Flux 0 or π in the Hubbard model with exchange on the two-leg ladder

Spin-½ electrons move on an infinite one-dimensional lattice with sites A and B in each cell. Each cell's bonds, with the far end's cell offset in brackets, are of two types:
  α (legs): A–A(1), B–B(1)
  β (rungs): A–B
Each site has three bonds.

  H = Σ_bonds [−t T_ij + J S_i·S_j] + Σ_sites U d_i,

with T_ij = Σ_σ (c†_iσ c_jσ + h.c.), n_i = n_i↑ + n_i↓, d_i = n_i↑ n_i↓ and S_i the spin at i. Here t = 1, J = −1 and U = 2. In a second model t has the opposite sign on B–B(1), in every cell. Which has the lower ground-state energy per site e, at n = 1/4, 1/2, 3/4, 1 and 5/4 electrons per site?

Bounds are rounded outwards (lower ones down, upper ones up), and a tiny safety margin can shift even round values. Gaps come from the printed numbers.

Only the product of signs around a ring matters. The mean diagonal element of the k-th power of the matrix −t_ij sums closed walks of k steps. For k = 2 to 6 it is 3, 0, 19, 0 and 141 in the first model, and 3, 0, 11, 0 and 45 in the second, so rings of four sites tell them apart.

Lower bounds come from Anderson's argument. In a symmetry-averaged state equivalent terms have equal means, so one cell of H − μ Σ n_i has the same mean as any cluster operator h with the same total coefficient for each type of term. That mean is at least the lowest level of h over all particle numbers. All sites are equivalent. In the second model the symmetries may change signs of c, so within a type a hopping on a reversed bond counts with a minus sign. The coefficients are optimized on the sites A0 A1 B1 A2, and then on A0 B0 A1 B1 A2 B2 A3 B3, there with T_ij and S_i·S_j allowed on further pairs, in 5 s a point. Sites are named by position, so B1 is site B of cell 1. Upper bounds are from matrix-product states of bond dimension up to 56. The gap between the two is given relative to the energy that the upper bound gains over uncorrelated sites, filled at random so as to minimize just the on-site terms.

For the first model at n = 3/4, with sites numbered from 1 as listed, the coefficients on four sites, at μ = 0.22, round to
  h = −2(T_12 + T_24)/2 − T_23 − 2(S_1·S_2 + S_2·S_4)/2 − S_2·S_3 + 0.6(d_1 + d_4)/2 + 3.1 d_2 + 0.3 d_3 − 0.07(n_1 + n_4)/2 − 0.33 n_2 − 0.04 n_3.
With 0, 1, 2, … electrons the lowest levels are about 0.00, −1.92, −2.846, −2.849, −2.850, −2.59, −2.34, −0.53, 3.12. The proved minimum gives e ≥ [−2.8500 + 0.22 × 1.5]/2 = −1.260. A separate certificate, not shown, has less rounded coefficients, and its own minimum over all particle numbers gives −1.259.

The table's other lower bounds, including all those on 8 sites, come from separate certificates that are not shown. Unless stated otherwise, what follows uses the better lower bound in each row.
n | model | lower bound, 4 sites | lower bound, 8 sites | upper bound | uncorrelated sites | gap
1/4 | first | −0.751 | −0.695 | −0.649 | 0 | 7.1%
1/4 | second | −0.751 | −0.569 | −0.526 | 0 | 8.2%
1/2 | first | −1.243 | −1.016 | −0.952 | 0 | 6.7%
1/2 | second | −1.243 | −0.956 | −0.903 | 0 | 5.9%
3/4 | first | −1.259 | −1.063 | −0.983 | 0 | 8.1%
3/4 | second | −1.259 | −1.114 | −1.033 | 0 | 7.8%
1 | first | −1.132 | −0.913 | −0.828 | 0 | 10%
1 | second | −1.132 | −1.063 | −1.018 | 0 | 4.4%
5/4 | first | −0.759 | −0.563 | −0.483 | 0.500 | 8.1%
5/4 | second | −0.759 | −0.614 | −0.532 | 0.500 | 7.9%

The second energy minus the first lies, at
  n = 1/4: between −0.569 + 0.649 = 0.08 and −0.526 + 0.695 = 0.169, so the first model is lower.
  n = 1/2: between −0.956 + 0.952 = −0.004 and −0.903 + 1.016 = 0.113, so these bounds do not decide. The trial energies differ by 0.049.
  n = 3/4: between −1.114 + 0.983 = −0.131 and −1.033 + 1.063 = 0.03, so these bounds do not decide. The trial energies differ by −0.05.
  n = 1: between −1.063 + 0.828 = −0.235 and −1.018 + 0.913 = −0.105, so the second model is lower.
  n = 5/4: between −0.614 + 0.483 = −0.131 and −0.532 + 0.563 = 0.031, so these bounds do not decide. The trial energies differ by −0.049.
The 4-site bound has no ring in it, so it cannot tell the models apart. By continuity the two energies cross between n = 1/4 and 1.